Zero-point isotope shift between ⁶⁹Ga³²S and ⁷¹Ga³²S

The ²Σ⁺ state of ⁶⁹Ga³²S, not rotating and with electron spin ignored, is modelled in cm⁻¹ on the whole line by

H = −2.500756 d²/dx² + V, V = 19200y² + 600y³ + 300y⁴ − 400y⁵, y = 1 − e⁻ˣ < 1.

Here x = 1.8(r − 2.097) for a bond length r in Å, and the reduced mass 21.84088 u gives the kinetic coefficient K = 2.500756. V was fitted to B3LYP/def2-TZVPP energies from 1.89 to 2.44 Å (rms error 3 cm⁻¹ about its unrounded minimum) and made to keep a single well outside that range; the rounded numbers define H.

For ⁷¹Ga³²S (reduced mass 22.03771 u) V is the same and K = 2.478421. With E(K) the lowest eigenvalue, bound Δ = E(2.500756) − E(2.478421), and the rms spread of r in ⁶⁹Ga³²S. All claims are about this model, not about experiment.

Bounds, including derived ones and any figure marked "at least", are rounded outwards (lower ones down, upper ones up). Percentages of Δ come from the printed bounds, and ⟨V⟩ is the printed upper bound less the kinetic energy.

Sturm's theorem gives V ≥ 19036(y + 0.00015)² − 0.05, a Morse curve, so at each K used below

E(K) ≥ 1.00015√(19036K) − K/4 − 0.05.

This is 217.54 for ⁶⁹Ga³²S and 216.57 for ⁷¹Ga³²S. The state exp(−px − be⁻ˣ) has kinetic energy Kp/2. For ⁶⁹Ga³²S, p = 87.12 and b = 87.6 give 108.932931 and ⟨V⟩ ≈ 109.611856, so E ≤ 218.544787, with energy variance 0.3714. For ⁷¹Ga³²S, p = 87.52 and b = 88 give 108.455703 and ⟨V⟩ ≈ 109.113516, so E ≤ 217.569219, with energy variance 0.3635. From V ≥ 19000y², the next levels are at least 648.3 and 645.4. Temple's inequality subtracts 0.3714/429.76 and 0.3635/427.83, leaving the lower bounds 218.543922 and 217.568368.

Subtracting gives −0.1 ≤ Δ ≤ 2.0 with the Morse bound, which does not even fix the sign. But H is linear in K, so E(K) is concave, and the slope Δ/0.022335 lies between those of chords reaching a distance h further out on either side, to fictitious masses. Errors in E are then multiplied by 0.022335/h, while curvature costs more as h grows. With h = 0.4, the Morse formula gives E(2.900756) ≥ 234.24 and E(2.078421) ≥ 198.36, so

(234.24 − 218.544787)/0.4 ≤ Δ/0.022335 ≤ (217.569219 − 198.36)/0.4, or 0.87 ≤ Δ ≤ 1.08.

The table repeats this with three grades of bound on E, each also calculated at the fictitious masses. The last multiplies the trial state by a sextic in y (5 ms per mass), which gives [218.5444703, 218.5444704] and [217.5689108, 217.5689109] for the two real ones.

Δ from | Morse | Temple | Temple, 7 functions
subtraction | [−0.1, 2.0] | [0.9747, 0.9765] | [0.9755594, 0.9755596]
h = 1 | [0.86, 1.13] | [0.89, 1.11] | [0.89, 1.11]
h = 0.4 | [0.87, 1.08] | [0.937, 1.022] | [0.937, 1.021]
h = 0.1 | [0.73, 1.21] | [0.963, 0.989] | [0.963, 0.988]
h = 0.02 | [−0.2, 2.1] | [0.970, 0.981] | [0.9714, 0.9798]
h = 0.005 | [−3.6, 5.5] | [0.968, 0.983] | [0.9728, 0.9783]

With the Morse bound, chords at h = 0.4 narrow the width from 215% of Δ to 22%. With Temple's, subtraction (0.18% of Δ) beats the best chords (1.1%, at h = 0.02). With 7 functions, subtraction (2.1×10⁻⁵% of Δ) beats the best chords (0.56%, at h = 0.005). The table's best ends give 0.9755594 ≤ Δ ≤ 0.9755596 cm⁻¹. The harmonic rule √19200·(√2.500756 − √2.478421) = 0.980717 is too high by at least 0.0051; less the Morse term 0.022335/4 it is 0.975133, too low by at least 0.00042.

The slope dE/dK is ⟨−d²/dx²⟩. Chords to K = 2.500756 ± 0.003, with 11 functions, put it between 43.5671 and 43.5934, so Heisenberg's inequality gives Var x ≥ 1/(4·43.5934). In the other direction, the sum rule Σₙ(Eₙ − E₀)|x₀ₙ|² = 2.500756 gives Var x ≤ 2.500756/(E₁ − E₀). From V ≥ 19000y², E₂ ≥ 1074, and Lehmann's method with 10 functions proves E₁ − E₀ ≥ 433.579. Dividing by the scale 1.8 Å⁻¹, the rms spread of r in ⁶⁹Ga³²S lies in [4.207, 4.220] pm. A grid solution has 4.213 pm, with 0.54% of the sum rule beyond n = 1 (both uncertified). The harmonic value 4.1967 pm is too low by at least 0.010 pm.

Gaps and ratios use the printed bounds unless stated. Intermediate decimals and uncertified values are each rounded from full precision, but the Morse term is subtracted from the harmonic rule as printed.